An off-centre donor in a flat parabolic wire and a perpendicular magnetic field

The confinement has ω_x = 0.5, and B = 1 lies along z. In effective atomic units and without spin, H = ½(p + A)² + 0.125(x − 2)² − 1/r, with A = (0, x). Enclose E, the lowest level, in the 2D continuum.

Bounds, including intermediate ones, are rounded outwards (lower ones down, upper ones up). Gaps and percentages come from the printed numbers.

Expanded, H = H₀ − 1/r with H₀ = ½p² + 0.625x² − ½x + x p_y + 0.5. Its normal modes have Ω⁴ − 1.25Ω² = 0, or Ω = 0 and 1.118. So its spectrum starts at E₀ ≈ 0.5590.

By the diamagnetic inequality, 0.4975(p + A)² − 1/r ≥ −2/0.995. The rest of H is at least 0.017, so E ≥ −1.994. Giving 0.08p² to the attraction puts its level n = 1/2 at −2/0.16. Then H₀ − 0.08p² has Ω⁴ − 1.05Ω² = 0, or Ω = 0 and 1.025; and a classical minimum of −1.6, so it's at least −1.088. Together, E ≥ −13.588. From above, the trial function e^(−λr) with n, m = 1/2, 0 has ⟨H⟩ = 0.5λ² − 2λ + 0.5 + 0.46875/λ², and λ = 2.1 gives E ≤ −1.388.

To prove E ≥ ε, show that H − ε has no negative eigenvalue. For a share t of the kinetic energy, write H − ε = [t(p² + λ²)/2 − 1/r] + W. The bracket is diagonal in the Sturmians, which are Coulomb functions with the common exponent λ and ⟨1/r⟩ = 1. Its entries are tλn − 1, with n = radial nodes + |m| + ½, so only the first few are negative. If W ≥ 0, then W ≥ WP(PWP)⁻¹PW for any projector P (Aronszajn), and with P on a few Sturmians that leaves a finite matrix. For one function φ, with w = ⟨s, Wφ⟩ on each Sturmian s, the determinant changes sign, so that one negative eigenvalue is lifted, if ⟨φ, Wφ⟩ + Σw²/(tλn − 1) < 0. Sturmians left out of a table have w = 0.

Take t = 0.15, λ = 7 and ε = −4.4. Then H₀ − 0.075p² has Ω⁴ − 1.0625Ω² = 0, or Ω = 0 and 1.030776; and a classical minimum of −1.2, so it's at least −0.68462. That is at least ε + tλ²/2 = −0.725, so W ≥ 0. For the single Sturmian φ with n, m = 1/2, 0,
  Wφ = [2.975/r − 19.6 + 0.625x² − ½x + x p_y]φ.
The table has each operator's element between s and φ at λ = 1. By scaling, w is their sum with the weights −19.6/7 = −2.8, 0.625/7³ ≈ 0.0018222, −0.5/7² ≈ −0.010204 and 1/7 ≈ 0.14286, plus 2.975 for s = φ.
s (n, m) | overlap | x² | x | x p_y | w | tλn − 1 | w²/(tλn − 1)
1/2, 0 | 1/2 | 3/8 | 0 | 0 | 1.576 | −0.475 | −5.229
3/2, 0 | −1/2 | −9/8 | 0 | 0 | 1.398 | 0.575 | 3.399
3/2, 1 | 0 | 0 | 3√2/8 | 0 | −0.005411 | 0.575 | 5.1e-5
3/2, −1 | 0 | 0 | 3√2/8 | 0 | −0.005411 | 0.575 | 5.1e-5
5/2, 0 | 0 | 9/8 | 0 | 0 | 0.002050 | 1.625 | 2.6e-6
5/2, 1 | 0 | 0 | −√6/8 | 0 | 0.003124 | 1.625 | 6.0e-6
5/2, −1 | 0 | 0 | −√6/8 | 0 | 0.003124 | 1.625 | 6.0e-6
5/2, 2 | 0 | 5√6/16 | 0 | √6/8 | 0.04514 | 1.625 | 0.0013
5/2, −2 | 0 | 5√6/16 | 0 | −√6/8 | −0.04235 | 1.625 | 0.0011
7/2, 0 | 0 | −3/8 | 0 | 0 | −6.833e-4 | 2.675 | 1.7e-7
7/2, 2 | 0 | −√30/16 | 0 | 0 | −6.238e-4 | 2.675 | 1.5e-7
7/2, −2 | 0 | −√30/16 | 0 | 0 | −6.238e-4 | 2.675 | 1.5e-7
The last column and ⟨φ, Wφ⟩ = 1.576 add up to −0.25 < 0. That lifts the bracket's only negative entry, so E ≥ −4.4.

A mixture φ = Σ c·s does better, at t = 0.14, λ = 5 and ε = −2.31. Then H₀ − 0.07p² has Ω⁴ − 1.075Ω² = 0, or Ω = 0 and 1.03682; and a classical minimum of −14/15, so it's at least −0.41493. That covers ε + tλ²/2 = −0.56. With ⟨X⟩ for ⟨s, Xφ⟩ at λ = 5,
  w = ⟨s, Wφ⟩ = 4.3·n·c − 9.69⟨1⟩ + 0.625⟨x²⟩ − 0.5⟨x⟩ + ⟨x p_y⟩.
s (n, m) | c | ⟨1⟩ | ⟨x²⟩ | ⟨x⟩ | ⟨x p_y⟩ | w | tλn − 1 | w²/(tλn − 1)
1/2, 0 | 4 | 0.5000 | 0.02100 | 0 | 0 | 3.768 | −0.65 | −21.84
3/2, 0 | −1 | −0.7000 | −0.07500 | 0 | 0 | 0.2861 | 0.05 | 1.637
3/2, 1 | 0 | 0 | 0 | 0.1485 | 0 | −0.07425 | 0.05 | 0.11
3/2, −1 | 0 | 0 | 0 | 0.1485 | 0 | −0.07425 | 0.05 | 0.11
5/2, 0 | 0 | 0.2000 | 0.09900 | 0 | 0 | −1.876 | 0.75 | 4.693
5/2, 1 | 0 | 0 | 0 | −0.13472 | 0 | 0.06736 | 0.75 | 0.0060
5/2, −1 | 0 | 0 | 0 | −0.13472 | 0 | 0.06736 | 0.75 | 0.0060
5/2, 2 | 0 | 0 | 0.05511 | 0 | 0.3674 | 0.4018 | 0.75 | 0.2153
5/2, −2 | 0 | 0 | 0.05511 | 0 | −0.3674 | −0.3330 | 0.75 | 0.15
7/2, 0 | 0 | 0 | −0.05700 | 0 | 0 | −0.03563 | 1.45 | 8.8e-4
7/2, 1 | 0 | 0 | 0 | 0.03464 | 0 | −0.01732 | 1.45 | 2.1e-4
7/2, −1 | 0 | 0 | 0 | 0.03464 | 0 | −0.01732 | 1.45 | 2.1e-4
7/2, 2 | 0 | 0 | −0.04108 | 0 | −0.1369 | −0.1626 | 1.45 | 0.018
7/2, −2 | 0 | 0 | −0.04108 | 0 | 0.1369 | 0.1112 | 1.45 | 0.0085
9/2, 0 | 0 | 0 | 0.01200 | 0 | 0 | 0.007500 | 2.15 | 2.6e-5
9/2, 2 | 0 | 0 | 0.009487 | 0 | 0 | 0.005929 | 2.15 | 1.6e-5
9/2, −2 | 0 | 0 | 0.009487 | 0 | 0 | 0.005929 | 2.15 | 1.6e-5
Here Σ cw = 14.79 and the last column sums to −14.88. Their total is negative, so E ≥ −2.31.

Now P takes all Sturmians with n ≤ N. The upper bound is Rayleigh–Ritz's in the same shells, with its own λ, and both are checked in interval arithmetic.
N | functions | λ | t | lower | upper | gap/binding | seconds, given λ
1/2 | 1 | 6.5 | 0.16 | −4.5 | −1.38 | 1.6 | 0.03
3/2 | 4 | 3.5 | 0.157 | −1.98 | −1.405 | 0.29 | 0.03
5/2 | 9 | 2.5 | 0.158 | −1.511 | −1.4455 | 0.033 | 0.03
9/2 | 25 | 3 | 0.15 | −1.4532 | −1.44987 | 0.0017 | 0.02
13/2 | 49 | 3 | 0.15 | −1.45045 | −1.450183 | 1.3e-4 | 0.03
19/2 | 100 | 4 | 0.13 | −1.450232 | −1.4502193 | 6.3e-6 | 0.05
27/2 | 196 | 4 | 0.13 | −1.45022117 | −1.45022099 | 9.0e-8 | 0.1
λ and t are only roughly tuned in each row, so a row can do worse than an earlier bound. With E₀ ≈ 0.559016994, the binding energy obeys 2.00923798 ≤ E₀ − E ≤ 2.00923817, and relative gaps use its lower end. The earlier lower bounds fall short of the best upper one by 27% (diamagnetic inequality), 604% (shared kinetic energy), 147% (one-function projection) and 43% (mixture). For a host like InAs (mass 0.023, permittivity 15) the energy unit is 2.78 meV, so this level lies about 5.59 meV below E₀ at 0.553 T.

Perturbation theory from −2 adds 79/128 at first order, and −0.01516 (|m| = 0), −21/1024 (|m| = 1) and −0.05498 (|m| = 2) at second order. Its total, −1.4735, is below the best lower bound by 1.2% of the binding energy.

Keeping only the lowest angular momenta, at N = 13/2 and the same λ, with t searched afresh:
max abs(m) | its weight in ψ at N = 27/2 (uncertified) | lower | upper
0 | 0.9820 | none found | −1.39
1 | 0.0066 | −2.05 | −1.407
2 | 0.0107 | −1.469 | −1.4479
3 | 3.3e-4 | −1.461 | −1.4488
4 | 2.6e-4 | −1.45117 | −1.45006

The best Ritz function's moments (uncertified), with the first trial's in brackets, are ⟨1/r⟩ ≈ 4.06 (4.20), ⟨x²⟩ ≈ 0.179 (0.170), ⟨y²⟩ ≈ 0.174 (0.170), ⟨x⟩ ≈ 0.0661 (0) and ⟨L_z⟩ ≈ −0.00504 (0).

Varying B:
B | E₀ | binding at least | at most
0.35 | 0.3052 | 1.7949 | 1.7950
0.7 | 0.4301 | 1.9029 | 1.9030
1 | 0.5590 | 2.0092 | 2.0093
1.4 | 0.7433 | 2.1531 | 2.1533

The lowest level of H + gx is concave in g, and its slope is the mean ⟨x⟩. So the chords between lower bounds at ±g and E ≤ −1.45022099 enclose that mean.
g | lower at g | lower at −g | mean ≥ | ≤
0.1 | −1.44433735 | −1.45759049 | 0.058 | 0.074
0.01 | −1.44956779 | −1.45088938 | 0.0653 | 0.0669
0.002 | −1.45008932 | −1.45035363 | 0.06583 | 0.06632